Proving which of two geometries is lower

Example 1: NCl⁺ at 1.27 Å (doublet), in 6-31G*

A. NCl⁺, with its nuclei 1.44 Å apart along z. We keep 11 electrons in 26 localized ROHF/6-31G* orbitals of the doublet, and freeze 12 core electrons. They are 5 filled, 1 half filled, 2 empty valence and 18 outer. Its Hartree–Fock energy is −513.42034 hartree.

B. NCl⁺, with its nuclei 1.27 Å apart along z. We keep 11 electrons in 26 localized ROHF/6-31G* orbitals of the doublet, and freeze 12 core electrons. They are 5 filled, 1 half filled, 2 empty valence and 18 outer. Its Hartree–Fock energy is −513.34447 hartree.

Each has a Hamiltonian H in its orbitals, defined by its integrals rounded to doubles. Let E(A) and E(B) be their lowest doublet energies, in this finite basis and not the continuum. They are in millihartree, each measured from its own Hartree–Fock energy as rounded above. Hartree–Fock means the solution that our iterations reach, which need not be the lowest. Bounds are proved, rounding errors included, and other numbers are only computed. The bounds on each energy are rounded outwards, and their sums and differences come from the printed numbers. A solve can stop short of its optimum, usually by under 0.1 millihartree, so two solves of the same program can differ slightly. We want the change in total energy from A to B, with the nuclei fixed. Hartree–Fock puts it at 75.87, so it is D = 75.87 + E(B) − E(A).

To gauge the correlation, we look at some of the strongest pair excitations, which move both electrons of a filled orbital i to an empty one a. Each couples to Hartree–Fock by K = (ia|ia) and lies Δ above it, so mixing in that one alone changes the energy by Δ/2 − √(Δ²/4 + K²).
A. Pair excitations: πy(N–Cl) → πy*(N–Cl) has K = 124 and Δ = 791, which give −19.0; sp(N) → πy*(N–Cl) has K = 94 and Δ = 899, which give −9.7.
B. Pair excitations: πy(N–Cl) → πy*(N–Cl) has K = 130 and Δ = 921, which give −18.0; sp(N) → πy*(N–Cl) has K = 81 and Δ = 849, which give −7.7.

A lower bound L comes from a semidefinite program that writes H − L as a sum of squares, plus terms that vanish at this electron number and spin. The P, Q and G conditions supply the squares O†O in which O is a sum of terms a_p a_q (P), of terms a†_p a†_q (Q), or of terms a†_p a_q and a constant (G). The T2′ condition supplies (C + u)†(C + u) + (C + v)(C + v)†, whose three-body parts cancel. Here C is a sum of cubic terms a†_p a_q a_r, and u and v are sums of single annihilators. We take the state with S_z = S, and use the terms of T2′ that change S_z by ½. The dual program minimizes the energy over one- and two-electron density matrices that give the vanishing terms a zero mean and no allowed square a negative one. No real state need have these relaxed density matrices. A square's mean is a quadratic form in its coefficients, so each condition says that this form's matrix has no negative eigenvalue. To write it, we normal-order the terms with respect to Hartree–Fock, and count distinct products of spin-orbital operators as orthonormal.

Upper bounds come from selected-CI trial states. For each energy we try two or more choices of orbitals and starting point, suggested by a rough solve with T2′ in full, and keep the most promising.

Errors don't cancel when we bound each energy separately: a lower bound on D needs lower bounds on the energies that it adds and upper bounds on those that it subtracts. We first compute a series of bounds on each energy, from cheap to costly. To see which of them matter for D, we then start from the cheapest and bring in the others one at a time. Each step goes where the slack is, as judged from the bounds already in use. We estimate each energy as its trial state's plus the second-order perturbation correction, and a bound's slack as its distance from that estimate. If a lower bound passes the estimate, we measure the slack from that bound instead. Where a second-order correction has too many terms to sum, we estimate it from a random sample of them. Until the sign of D is proved, we aim to prove the sign of its present estimate. A lower bound is raised by allowing T2′ on more index triples pqr, with any u and v. Occupied means filled or half filled in Hartree–Fock, and outer orbitals are the empty ones beyond the valence shells. We give the lowest eigenvalue of that T2′ matrix at the previous lower bound's relaxed density matrices, in thousandths. A negative eigenvalue is a violation, and any above −0.05 is shown as 0.

We start with the smallest trial states, and the lower bounds from P, Q and G alone:
energy | determinants | in | upper bound | correction | estimate | lower bound
E(A) | 3,000 | localized orbitals | −268.67 | −32.32 | −300.99 | −413.73
E(B) | 2,000 | localized orbitals | −247.52 | −39.81 | −287.33 | −396.13
So D ≥ 75.87 − 396.13 + 268.67 = −51.59 and D ≤ 75.87 − 247.52 + 413.73 = 242.08, and we estimate D ≈ 89.53.

Step 1, aiming to prove D > 0. The slack that we can reduce is 32.32 above E(A) and 108.80 below E(B).
We take the next lower bound on E(B), which allows T2′ on the 2376 triples with at least two indices occupied, where the lowest eigenvalue is −21.2. Then E(B) ≥ −360.72, which gains 35.41.
So D ≥ 75.87 − 360.72 + 268.67 = −16.18.

Step 2, aiming to prove D > 0. The slack that we can reduce is 32.32 above E(A) and 73.39 below E(B).
We take the next lower bound on E(B), which allows T2′ on the 3968 triples with at most one outer index, where the lowest eigenvalue is −13.2. Then E(B) ≥ −321.24, which gains 39.48.
So D ≥ 75.87 − 321.24 + 268.67 = 23.30.

That proves that A lies below B. We go on to narrow the interval.

Step 3. The slack that we can reduce is 112.74 below E(A), 32.32 above E(A), 33.91 below E(B) and 39.81 above E(B).
We take the next lower bound on E(A), which allows T2′ on the 2376 triples with at least two indices occupied, where the lowest eigenvalue is −25.1. Then E(A) ≥ −378.14, which gains 35.59.
So D ≤ 75.87 − 247.52 + 378.14 = 206.49.

Step 4. The slack that we can reduce is 77.15 below E(A), 32.32 above E(A), 33.91 below E(B) and 39.81 above E(B).
We take the next lower bound on E(A), which allows T2′ on the 3968 triples with at most one outer index, where the lowest eigenvalue is −16.7. Then E(A) ≥ −335.91, which gains 42.23.
So D ≤ 75.87 − 247.52 + 335.91 = 164.26.

Step 5. The slack that we can reduce is 34.92 below E(A), 32.32 above E(A), 33.91 below E(B) and 39.81 above E(B).
We take the next trial state for E(B), of about 10,000 determinants. Then E(B) ≤ −272.38, which gains 24.86, and the correction of −17.19 makes the estimate −289.57.
So D ≤ 75.87 − 272.38 + 335.91 = 139.40.

Step 6. The slack that we can reduce is 34.92 below E(A), 32.32 above E(A), 31.67 below E(B) and 17.19 above E(B).
We take the next lower bound on E(A), which allows T2′ on all 17576 triples, where the lowest eigenvalue is −8.5. Then E(A) ≥ −310.78, which gains 25.13.
So D ≤ 75.87 − 272.38 + 310.78 = 114.27.

Step 7. The slack that we can reduce is 32.32 above E(A), 31.67 below E(B) and 17.19 above E(B).
We take the next trial state for E(A), of about 15,000 determinants. Then E(A) ≤ −287.36, which gains 18.69, and the correction of −16.29 makes the estimate −303.65.
So D ≥ 75.87 − 321.24 + 287.36 = 41.99.

Step 8. The slack that we can reduce is 16.29 above E(A), 31.67 below E(B) and 17.19 above E(B).
We take the next lower bound on E(B), which allows T2′ on all 17576 triples, where the lowest eigenvalue is −8.4. Then E(B) ≥ −295.61, which gains 25.63.
So D ≥ 75.87 − 295.61 + 287.36 = 67.62.

Step 9. The slack that we can reduce is 16.29 above E(A) and 17.19 above E(B).
We take the next trial state for E(B), of about 200,000 determinants. Then E(B) ≤ −286.15, which gains 13.77, and the correction of −4.75 makes the estimate −290.90.
So D ≤ 75.87 − 286.15 + 310.78 = 100.50.

Step 10. The slack that we can reduce is 16.29 above E(A) and 4.75 above E(B).
We take the next trial state for E(A), of about 75,000 determinants. Then E(A) ≤ −296.26, which gains 8.90, and the correction of −8.28 makes the estimate −304.54.
So D ≥ 75.87 − 295.61 + 296.26 = 76.52.

Step 11. The slack that we can reduce is 8.28 above E(A) and 4.75 above E(B).
We take the next trial state for E(A), of about 750,000 determinants. Then E(A) ≤ −303.48, which gains 7.22, and the correction of −1.71 makes the estimate −305.19.
So D ≥ 75.87 − 295.61 + 303.48 = 83.74.

Step 12. The slack that we can reduce is 1.71 above E(A) and 4.75 above E(B).
We take the next trial state for E(B), of about 2 million determinants. Then E(B) ≤ −290.56, which gains 4.41, and the correction of −0.72 makes the estimate −291.28.
So D ≤ 75.87 − 290.56 + 310.78 = 96.09.

Step 13. The slack that we can reduce is 1.71 above E(A).
We take the next trial state for E(A), of about 2.5 million determinants. Then E(A) ≤ −304.78, which gains 1.30, and the correction of −0.63 makes the estimate −305.41.
So D ≥ 75.87 − 295.61 + 304.78 = 85.04.

In the end 85.04 ≤ D ≤ 96.09, which is about 53.4 to 60.3 kcal/mol. The estimated slack that remains is 9.70 in the lower bounds and 1.35 in the upper bounds.

Example 2: Br···H···NH₂ with H1 1.80 Å from Br and 1.13 Å from N (doublet), in 6-31G

The definitions and methods carry over from above, with every symbol now referring to this example.

A. The reacting complex Br···H···NH₂, with H1 1.41 Å from Br and 2.30 Å from N, in a straight line. Its nuclei are fixed at these points, in Å:
H1 0.622 0.043 0
Br −0.787 −0.003 0
N 2.921 0.117 0
H4 3.244 −0.385 −0.817
H5 3.244 −0.385 0.817
We keep 15 electrons in 27 localized ROHF/6-31G orbitals of the doublet, and freeze 30 core electrons. They are 7 filled, 1 half filled, 3 empty valence and 16 outer. Its Hartree–Fock energy is −2628.15596 hartree.

B. The reacting complex Br···H···NH₂, with H1 1.80 Å from Br and 1.13 Å from N, in a straight line. The nuclei that differ from A's are at H1 1.792 0.08 0; Br −0.007 0.022 0. We keep 15 electrons in 27 localized ROHF/6-31G orbitals of the doublet, and freeze 30 core electrons. They are 7 filled, 1 half filled, 3 empty valence and 16 outer. Its Hartree–Fock energy is −2628.14256 hartree.

Let E(A) and E(B) be their lowest doublet energies, in this finite basis and not the continuum. They are in millihartree, each measured from its own Hartree–Fock energy as rounded above. We want the change in total energy from A to B, with the nuclei fixed. Hartree–Fock puts it at 13.40, so it is D = 13.40 + E(B) − E(A).

A. Pair excitations: σ(N–H5) → σ*(N–H5) has K = 172 and Δ = 1881, which give −15.6; σ(H1–Br) → σ*(H1–Br) has K = 138 and Δ = 1360, which give −13.9.
B. Pair excitations: σ(N–H4) → σ*(N–H4) has K = 170 and Δ = 1886, which give −15.2; σ(H1–N) → σ*(Br–H1–N) has K = 117 and Δ = 2061, which give −6.6.

We start with the smallest trial states, and the lower bounds from P, Q and G alone:
energy | determinants | in | upper bound | correction | estimate | lower bound
E(A) | 998 | localized orbitals | −138.59 | −20.58 | −159.17 | −189.06
E(B) | 2,000 | natural orbitals | −166.86 | −27.13 | −193.99 | −239.15
So D ≥ 13.40 − 239.15 + 138.59 = −87.16 and D ≤ 13.40 − 166.86 + 189.06 = 35.60, and we estimate D ≈ −21.42.

Step 1, aiming to prove D < 0. The slack that we can reduce is 29.89 below E(A) and 27.13 above E(B).
We take the next lower bound on E(A), which allows T2′ on the 1728 triples with q and r occupied, where the lowest eigenvalue is −9.7. Then E(A) ≥ −177.58, which gains 11.48.
So D ≤ 13.40 − 166.86 + 177.58 = 24.12.

Step 2, aiming to prove D < 0. The slack that we can reduce is 18.41 below E(A) and 27.13 above E(B).
We take the next trial state for E(B), of about 40,000 determinants. Then E(B) ≤ −186.76, which gains 19.90, and the correction of −5.24 makes the estimate −192.00.
So D ≤ 13.40 − 186.76 + 177.58 = 4.22.

Step 3, aiming to prove D < 0. The slack that we can reduce is 18.41 below E(A) and 5.24 above E(B).
We take the next lower bound on E(A), which allows T2′ on the 9936 triples with q or r occupied, where the lowest eigenvalue is −12.5. Then E(A) ≥ −162.87, which gains 14.71.
So D ≤ 13.40 − 186.76 + 162.87 = −10.49.

That proves that B lies below A. We go on to narrow the interval.

Step 4. The slack that we can reduce is 3.70 below E(A), 20.58 above E(A), 47.15 below E(B) and 5.24 above E(B).
We take the next lower bound on E(B), which allows T2′ on the 1728 triples with q and r occupied, where the lowest eigenvalue is −20.3. Then E(B) ≥ −219.85, which gains 19.30.
So D ≥ 13.40 − 219.85 + 138.59 = −67.86.

Step 5. The slack that we can reduce is 3.70 below E(A), 20.58 above E(A), 27.85 below E(B) and 5.24 above E(B).
We take the next lower bound on E(B), which allows T2′ on the 9936 triples with q or r occupied, where the lowest eigenvalue is −11.2. Then E(B) ≥ −198.60, which gains 21.25.
So D ≥ 13.40 − 198.60 + 138.59 = −46.61.

Step 6. The slack that we can reduce is 3.70 below E(A), 20.58 above E(A), 6.60 below E(B) and 5.24 above E(B).
We take the next trial state for E(A), of about 20,000 determinants. Then E(A) ≤ −155.73, which gains 17.14, and the correction of −3.16 makes the estimate −158.89.
So D ≥ 13.40 − 198.60 + 155.73 = −29.47.

Step 7. The slack that we can reduce is 3.98 below E(A), 3.16 above E(A), 6.60 below E(B) and 5.24 above E(B).
We take the next lower bound on E(B), which allows T2′ on all 19683 triples, where the lowest eigenvalue is −1.8. Then E(B) ≥ −194.01, which gains 4.59.
So D ≥ 13.40 − 194.01 + 155.73 = −24.88.

Step 8. The slack that we can reduce is 3.98 below E(A), 3.16 above E(A) and 5.24 above E(B).
We take the next trial state for E(B), of about 800,000 determinants. Then E(B) ≤ −191.25, which gains 4.49, and the correction of −0.86 makes the estimate −192.11.
So D ≤ 13.40 − 191.25 + 162.87 = −14.98.

Step 9. The slack that we can reduce is 3.98 below E(A), 3.16 above E(A) and 0.86 above E(B).
We take the next lower bound on E(A), which allows T2′ on all 19683 triples, where the lowest eigenvalue is −1.6. Then E(A) ≥ −159.51, which gains 3.36.
So D ≤ 13.40 − 191.25 + 159.51 = −18.34.

Step 10. The slack that we can reduce is 3.16 above E(A) and 0.86 above E(B).
We take the next trial state for E(A), of about 200,000 determinants. Then E(A) ≤ −158.10, which gains 2.37, and the correction of −0.88 makes the estimate −158.98.
So D ≥ 13.40 − 194.01 + 158.10 = −22.51.

Step 11. The slack that we can reduce is 0.88 above E(A) and 0.86 above E(B).
We take the next trial state for E(A), of about 1 million determinants. Then E(A) ≤ −158.68, which gains 0.58, and the correction of −0.24 makes the estimate −158.92.
So D ≥ 13.40 − 194.01 + 158.68 = −21.93.

Step 12. The slack that we can reduce is 0.24 above E(A) and 0.86 above E(B).
We take the next trial state for E(B), of about 2 million determinants. Then E(B) ≤ −191.74, which gains 0.49, and the correction of −0.44 makes the estimate −192.18.
So D ≤ 13.40 − 191.74 + 159.51 = −18.83.

Step 13. The slack that we can reduce is 0.24 above E(A).
We take the next trial state for E(A), of about 2.6 million determinants. Then E(A) ≤ −158.81, which gains 0.13, and the correction of −0.11 makes the estimate −158.92.
So D ≥ 13.40 − 194.01 + 158.81 = −21.80.

In the end −21.80 ≤ D ≤ −18.83, which is about −13.7 to −11.8 kcal/mol. The estimated slack that remains is 2.42 in the lower bounds and 0.55 in the upper bounds.

Example 3: the cyanomethyl radical with its C2–N bond stretched to 1.35 Å, in 6-31G

The definitions and methods carry over from above, with every symbol now referring to this example.

A. The cyanomethyl radical (C₂H₂N, SMILES [CH2]C#N, with its heavy atoms numbered from the left). Its nuclei are fixed at these points, in Å:
C1 0 0 −1.174
C2 0 0 0.18
N 0 0 1.343
H4 0 −0.927 −1.718
H5 0 0.927 −1.718
We keep 15 electrons in 28 localized ROHF/6-31G orbitals of the doublet, and freeze 6 core electrons. They are 7 filled, 1 half filled, 6 empty valence and 14 outer. Its Hartree–Fock energy is −131.23307 hartree.

B. The cyanomethyl radical (C₂H₂N, SMILES [CH2]C#N, with its heavy atoms numbered from the left), with its C2–N bond stretched from 1.16 to 1.35 Å. The nuclei that differ from A's are at N 0 0 1.531. We keep 15 electrons in 28 localized ROHF/6-31G orbitals of the doublet, and freeze 6 core electrons. They are 7 filled, 1 half filled, 6 empty valence and 14 outer. Its Hartree–Fock energy is −131.17967 hartree.

Let E(A) and E(B) be their lowest doublet energies, in this finite basis and not the continuum. They are in millihartree, each measured from its own Hartree–Fock energy as rounded above. We want the change in total energy from A to B, with the nuclei fixed. Hartree–Fock puts it at 53.40, so it is D = 53.40 + E(B) − E(A).

A. Pair excitations: πy(C2–N) → πy*(C2–N) has K = 158 and Δ = 893, which give −27.1; πx(C2–N) → πx*(C2–N) has K = 132 and Δ = 1015, which give −16.9.
B. Pair excitations: πy(C2–N) → πy*(C2–N) has K = 155 and Δ = 707, which give −32.5; πx(C1–C2) → πx*(C1–C2) has K = 119 and Δ = 803, which give −17.3.

We start with the smallest trial states, and the lower bounds from P, Q and G alone:
energy | determinants | in | upper bound | correction | estimate | lower bound
E(A) | 1,000 | localized orbitals | −228.65 | −67.01 | −295.66 | −389.94
E(B) | 1,000 | localized orbitals | −238.94 | −76.88 | −315.82 | −431.81
So D ≥ 53.40 − 431.81 + 228.65 = −149.76 and D ≤ 53.40 − 238.94 + 389.94 = 204.40, and we estimate D ≈ 33.24.

Step 1, aiming to prove D > 0. The slack that we can reduce is 67.01 above E(A) and 115.99 below E(B).
We take the next lower bound on E(B), which allows T2′ on the 4352 triples with at least two indices occupied, where the lowest eigenvalue is −44.7. Then E(B) ≥ −386.46, which gains 45.35.
So D ≥ 53.40 − 386.46 + 228.65 = −104.41.

Step 2, aiming to prove D > 0. The slack that we can reduce is 67.01 above E(A) and 70.64 below E(B).
We take the next lower bound on E(B), which allows T2′ on the 10752 triples with q or r occupied, where the lowest eigenvalue is −9.2. Then E(B) ≥ −353.98, which gains 32.48.
So D ≥ 53.40 − 353.98 + 228.65 = −71.93.

Step 3, aiming to prove D > 0. The slack that we can reduce is 67.01 above E(A) and 38.16 below E(B).
We take the next trial state for E(A), of about 10,000 determinants. Then E(A) ≤ −281.17, which gains 52.52, and the correction of −22.40 makes the estimate −303.57.
So D ≥ 53.40 − 353.98 + 281.17 = −19.41.

Step 4, aiming to prove D > 0. The slack that we can reduce is 22.40 above E(A) and 38.16 below E(B).
We take the next lower bound on E(B), which allows T2′ on all 21952 triples, where the lowest eigenvalue is −4.9. Then E(B) ≥ −341.75, which gains 12.23.
So D ≥ 53.40 − 341.75 + 281.17 = −7.18.

Step 5, aiming to prove D > 0. The slack that we can reduce is 22.40 above E(A).
We take the next trial state for E(A), of about 50,000 determinants. Then E(A) ≤ −292.49, which gains 11.32, and the correction of −10.42 makes the estimate −302.91.
So D ≥ 53.40 − 341.75 + 292.49 = 4.14.

That proves that A lies below B. We go on to narrow the interval.

Step 6. The slack that we can reduce is 87.03 below E(A), 10.42 above E(A) and 76.88 above E(B).
We take the next lower bound on E(A), which allows T2′ on the 4352 triples with at least two indices occupied, where the lowest eigenvalue is −37.2. Then E(A) ≥ −344.29, which gains 45.65.
So D ≤ 53.40 − 238.94 + 344.29 = 158.75.

Step 7. The slack that we can reduce is 41.38 below E(A), 10.42 above E(A) and 76.88 above E(B).
We take the next trial state for E(B), of about 10,000 determinants. Then E(B) ≤ −305.12, which gains 66.18, and the correction of −27.73 makes the estimate −332.85.
So D ≤ 53.40 − 305.12 + 344.29 = 92.57.

Step 8. The slack that we can reduce is 41.38 below E(A), 10.42 above E(A) and 27.73 above E(B).
We take the next lower bound on E(A), which allows T2′ on the 10752 triples with q or r occupied, where the lowest eigenvalue is −6.7. Then E(A) ≥ −317.27, which gains 27.02.
So D ≤ 53.40 − 305.12 + 317.27 = 65.55.

Step 9. The slack that we can reduce is 14.36 below E(A), 10.42 above E(A) and 27.73 above E(B).
We take the next trial state for E(B), of about 50,000 determinants. Then E(B) ≤ −321.36, which gains 16.24, and the correction of −14.67 makes the estimate −336.03.
So D ≤ 53.40 − 321.36 + 317.27 = 49.31.

Step 10. The slack that we can reduce is 14.36 below E(A), 10.42 above E(A) and 14.67 above E(B).
We take the next trial state for E(B), of about 1 million determinants. Then E(B) ≤ −333.89, which gains 12.53, and the correction of −4.05 makes the estimate −337.94.
So D ≤ 53.40 − 333.89 + 317.27 = 36.78.

Step 11. The slack that we can reduce is 14.36 below E(A), 10.42 above E(A) and 4.05 above E(B).
We take the next lower bound on E(A), which allows T2′ on all 21952 triples, where the lowest eigenvalue is −3.6. Then E(A) ≥ −307.56, which gains 9.71.
So D ≤ 53.40 − 333.89 + 307.56 = 27.07.

Step 12. The slack that we can reduce is 10.42 above E(A) and 4.05 above E(B).
We take the next trial state for E(A), of about 1 million determinants. Then E(A) ≤ −301.87, which gains 9.38, and the correction of −2.75 makes the estimate −304.62.
So D ≥ 53.40 − 341.75 + 301.87 = 13.52.

Step 13. The slack that we can reduce is 2.75 above E(A) and 4.05 above E(B).
We take the next trial state for E(B), of about 2.6 million determinants. Then E(B) ≤ −335.61, which gains 1.72, and the correction of −2.35 makes the estimate −337.96.
So D ≤ 53.40 − 335.61 + 307.56 = 25.35.

Step 14. The slack that we can reduce is 2.75 above E(A).
We take the next trial state for E(A), of about 2.6 million determinants. Then E(A) ≤ −303.16, which gains 1.29, and the correction of −1.59 makes the estimate −304.75.
So D ≥ 53.40 − 341.75 + 303.16 = 14.81.

In the end 14.81 ≤ D ≤ 25.35, which is about 9.3 to 15.9 kcal/mol. The estimated slack that remains is 6.60 in the lower bounds and 3.94 in the upper bounds.